13 repelling beads joined by 16 springs into two beads bridged by strands of 2, 2, 2, 5 and 5 springs

Classical beads a to m move in three dimensions. Each of the springs ab, ai, bc, cd, cf, cg, cm, de, ef, eg, eh, ej, hi, jk, kl, lm has the energy r²/2, and each of the 78 pairs of beads adds −ln r, r being their distance. Springs can cross. Enclose the lowest energy E₀.

Bounds are rounded outwards (lower ones down, upper ones up), the best c down, and energies in other dimensions up. Unless stated otherwise, gaps come from the printed bounds.

For any w > 0, −ln r ≥ m(w) − wr²/2 with m = (1 + ln w)/2, and equality at w = 1/r². Giving each pair a weight w leaves Σ m(w) plus a quadratic form in the positions, with the matrix Ω = L − L(w), where L is the springs' graph Laplacian and L(w) that of the weights. So Ω ⪰ 0 proves E₀ ≥ Σ m(w).

Equal weights. The degrees are 2, 2, 5, 2, 5, 2, 2, 2, 2, 2, 2, 2, 2, and det(λ − L) = λ(λ − 1)(λ − 2)²(λ² − 3λ + 1)(λ² − 5λ + 5)(λ² − 9λ + 19)(λ³ − 10λ² + 24λ − 13). Its lowest nonzero root, 0.382, must cover the eigenvalue 13w of L(w), so w = 0.02938 (rounded down) and E₀ ≥ −98.58.

Paths. There are 16, 26, 26, 8, 2 pairs at graph distances D = 1, 2, 3, 4, 5. Try w = c/D². By Cauchy–Schwarz a pair's r² is at most D times the sum of r² along a shortest path, so it loads each spring there by c/D, shared equally among such paths. The loads, divided by c, are
bc cm eh ej: 1 + 5/2 + 7/3 + 4/4 + 1/5 = 7.0333
ab hi jk lm: 1 + 2/2 + 6/3 + 2/4 + 1/5 = 4.7
cd cf cg de ef eg: 1 + (10/3)/2 + (10/3)/3 + (2/3)/4 = 3.9444
ai kl: 1 + 2/2 + 3/3 + 2/4 + 1/5 = 3.7
Loads up to 1 keep Ω ⪰ 0, so c ≈ 0.1422. The unrounded c gives m ≈ −0.47533, −1.16848, −1.57394, −1.86162, −2.08477 and E₀ ≥ −97.98. Testing Ω directly allows c = 0.2115, for −82.49.

Free weights. E is convex in the Gram matrix of the beads, so its minimum in 12 dimensions is easy to find, and its unrounded distances give the best w, here rounded down.
pairs | D | r | w | m | r in 3D
ab hi jk lm | 1 | 2.149 | 0.216 | −0.2662 | 2.16
ai kl | 1 | 1.692 | 0.349 | −0.0263 | 1.71
bc cm eh ej | 1 | 3.109 | 0.103 | −0.6365 | 3.12
cd cf cg de ef eg | 1 | 1.589 | 0.396 | 0.0368 | 1.55–1.57
ac cl ei ek | 2 | 5.032 | 0.0394 | −1.1170 | 5.04
ah bi jl km | 2 | 3.218 | 0.0965 | −0.6691 | 3.25
bd bf bg dh dj dm fh fj fm gh gj gm | 2 | 3.674 | 0.074 | −0.8018 | 3.14–4.23
bm hj | 2 | 6.103 | 0.0268 | −1.3097 | 6.11
ce | 2 | 2.206 | 0.205 | −0.2924 | 2.26
df dg fg | 2 | 1.981 | 0.254 | −0.1852 | 1.31–2.04
ad af ag di dk dl fi fk fl gi gk gl | 3 | 5.222 | 0.0366 | −1.1539 | 4.61–5.87
ae ci ck el | 3 | 5.390 | 0.0344 | −1.1848 | 5.41
am bl hk ij | 3 | 8.121 | 0.0151 | −1.5965 | 8.13
be ch cj em | 3 | 4.141 | 0.0583 | −0.9211 | 4.19
bh jm | 3 | 3.393 | 0.0868 | −0.7221 | 3.45
aj bk hl im | 4 | 8.467 | 0.0139 | −1.6379 | 8.48
al ik | 4 | 10.050 | 0.0099 | −1.8076 | 10.05
bj hm | 4 | 6.983 | 0.0205 | −1.4437 | 7.02
ak il | 5 | 10.191 | 0.00962 | −1.8220 | 10.19
Ω has the diagonal 1.106, 1.141, 3.137, 0.258, 3.137, 0.258, 0.258, 1.141, 1.106, 1.141, 1.106, 1.106, 1.141, and exact elimination finds only the positive pivots 1.11, 0.586, 1.85, 0.126, 0.769, 0.007, 0.005, 0.633, 0.03, 0.226, 0.01, 0.01. So E₀ ≥ −70.48. Weights of 14 digits (0.01 s) give −70.41, and with the best of 150 descents in 3D,
−70.41 ≤ E₀ ≤ −69.96.

Relative to the spring energy, which the virial theorem fixes at 39, the gap is 73% with equal weights, 72% with paths, 32% with the best c and 1.2% with free weights. The relaxed optimum spans 4 dimensions (numerically), with Σx² = 138, 16.8, 1.96, 1.96 along its principal axes. The trial has Σx² = 139, 17.4, 3.12. Of the gap, from unrounded values, 3.0% is the quadratic form Ω, and the tangents lose 97.0%, led by the rows of bd (39.7%), df (30.0%) and ad (26.3%). The best energies found in 1D (−39.07) and in 2D (−68.90) obey the same bound.